Bose–Hubbard model on the two-leg ladder at filling 3/4

Each site of the infinite two-leg ladder holds any number of bosons, n = b†b. A site has 2 leg bonds and 1 rung bond.
H = −Σ_leg K_ij − 2 Σ_rung K_ij + Σ u_i, with K_ij = b_i†b_j + h.c. and u = 3n(n − 1).
Bound e, the lowest energy per site at mean density ⟨n⟩ = 3/4.

Bounds and percentage ranges are rounded outwards (lower ends down, upper ends up). Gaps and other percentages come from the printed numbers.

Anderson's bound writes H as a sum of overlapping cluster Hamiltonians h, each at least its lowest level. A chemical potential handles the density: replacing u by v = u + 1.54n shifts e by 1.155. Each h conserves N = Σ n, so small N can be diagonalized (levels at or near the minimum are rounded down, to certified floors). For the tail of large N, h is bounded by a sum of one-site floors, since ±K_ij ≤ n_i + n_j.
A leg bond has h = −K₁₂ + ¼(v₁ + v₂). On |1, 1⟩, |2, 0⟩ (symmetrized) it is [0.77, −2; −2, 2.27]. For N = 0…2 the lowest levels are 0, −0.615, −0.6161. For whole n the floor is 0.75n² − 1.365n ≥ n − 1.73 on each end, so h ≥ N − 3.46, which is at least −0.46 from N = 3 on.
A rung bond has 2 times the h of a leg bond.
So e ≥ −1.155 − 0.6161 + 1/2 × (−1.2322) ≥ −2.388.

For the star of bonds around a site, let h be 0.6u + 0.57n at the centre, plus the mean of 0.18u + 0.57n − K over its 2 leg neighbours, plus 0.22u + 0.46n − K for its rung neighbour. For N = 0…6 the lowest levels are 0, −0.745, −0.998, −1.008, −0.808, −0.383, 0.256. For whole n the floor is 1.8n² − 3.23n ≥ 0.79n − 2.22 on the centre, 0.27n² − 0.485n ≥ 0.79n − 1.47 on each of 2 tips and 0.66n² − 1.2n ≥ 0.79n − 1.34 on one tip, so h ≥ 0.79N − 6.5, which is at least −0.97 from N = 7 on. The stars add up to H with u replaced by u + 1.6n, so e ≥ −1.2 − 1.008 ≥ −2.208.

Trial states bound e from above. The best Gutzwiller product of one-site states that was found has probabilities P(0), P(1), … ≈ 0.367, 0.523, 0.104, 0.006, <0.001, … with |⟨b⟩| = 0.81. From its unrounded amplitudes, on-site energy 0.737 and hopping −2.644 give e ≤ −1.907. Products of clusters of 2 sites, holding all the rung bonds, give −1.967. Matrix-product states of bond dimension 2, 4, 8 and 12 give −2.019, −2.042, −2.047 and −2.048.

In the table, a cluster's bonds first have equal weights within a class, each with its share of its ends. Then each u, n and bond gets its own weight. The chemical potential is optimized for every entry. Sectors up to the listed N are certified one by one, on symmetric states, which hold the lowest level by Perron–Frobenius. A double star is a bond and every bond that touches it. 'With all neighbours' adds every adjacent site, and all bonds among them. A ball of radius 2 has the sites within two steps of one, and their bonds. An asterisk means that the tail's floor is reached, so a higher N could do better. Gaps from the reweighted bounds to −2.048 are relative to T = 2.67, the size of the hopping energy in the matrix-product state.
clusters | sites | N ≤ | states in the largest sector | e ≥ (equal) | e ≥ (reweighted) | gap | seconds
bonds | 2, 2 | 24 | 13 | −2.387 | −2.387 | 13% | 0.1
stars | 4 | 7 | 70 | −2.215 | −2.208 | 6.0% | 0.1
4-rings | 4 | 7 | 30 | −2.220 | −2.220 | 6.4% | 0.04
double stars | 6, 6 | 12 | 3108 | −2.139 | −2.121 | 2.7% | 2
two 4-rings on one bond | 6 | 10 | 784 | −2.121 | −2.112 | 2.4% | 0.3
bonds with all neighbours | 6, 6 | 10 | 1512 | −2.124 | −2.112 | 2.4% | 0.7
balls of radius 2 | 8 | 15 | 85602 | −2.107 | −2.095* | 1.8% | 30
4-rings with all neighbours | 8 | 15 | 42636 | −2.109 | −2.092 | 1.6% | 8

Once averaged over the lattice's symmetries, a state has the same ⟨n⟩, ⟨u⟩ and ⟨K⟩ throughout each class, and reweighting exploits that. The optimum of the equally weighted 4-rings with all neighbours has these uncertified averages:
part | averages | its best share of the class's u or K
α: 4 sites of degree 3 | ⟨n⟩ = 0.75, ⟨u⟩ = 0.616 | 0.85
β: 4 sites of degree 2 | ⟨n⟩ = 0.75, ⟨u⟩ = 0.568 | 0.15
2 leg bonds α–α | ⟨K⟩ = 1.30 | 0.50
2 rung bonds α–α | ⟨K⟩ = 1.37 | 0.91
4 leg bonds α–β | ⟨K⟩ = 1.33 | 0.50
2 rung bonds β–β | ⟨K⟩ = 1.40 | 0.09
After reweighting, ⟨u⟩ = 0.607 on sites, ⟨K⟩ = 1.31 on leg bonds and ⟨K⟩ = 1.39 on rung bonds. Leaving the weights of n, of u or of the bonds unoptimized gives −2.096, −2.107 or −2.108. With all weights free, also making equivalent sites agree on every P(n) up to n = 4 adds nothing visible. At the reweighted optimum (−2.092) the 8-site cluster has N = 6, and P(n) ≈ 0.348, 0.557, 0.092, 0.003, <0.001, … on a site of degree 3, against 0.351, 0.552, 0.094, 0.003, <0.001, … in the matrix-product state. Thus −2.092 ≤ e ≤ −2.048, and the Gutzwiller bound is too high by 5.2% to 7.0% of T.

With the hopping scaled by s, using reweighted two 4-rings on one bond:
s | e ≥ | Gutzwiller e ≤ | its largest |⟨b⟩|
1/4 | −0.331 | −0.251 | 0.58
1/2 | −0.838 | −0.688 | 0.72
3/4 | −1.449 | −1.265 | 0.79
5/4 | −2.801 | −2.581 | 0.83
3/2 | −3.507 | −3.274 | 0.84
2 | −4.944 | −4.693 | 0.85
As e is concave in s, the true hopping energy at s = 1 is at least (−4.944 + 2.048)/1 = −2.896 and at most (−2.048 + 0.838)/0.5 = −2.42.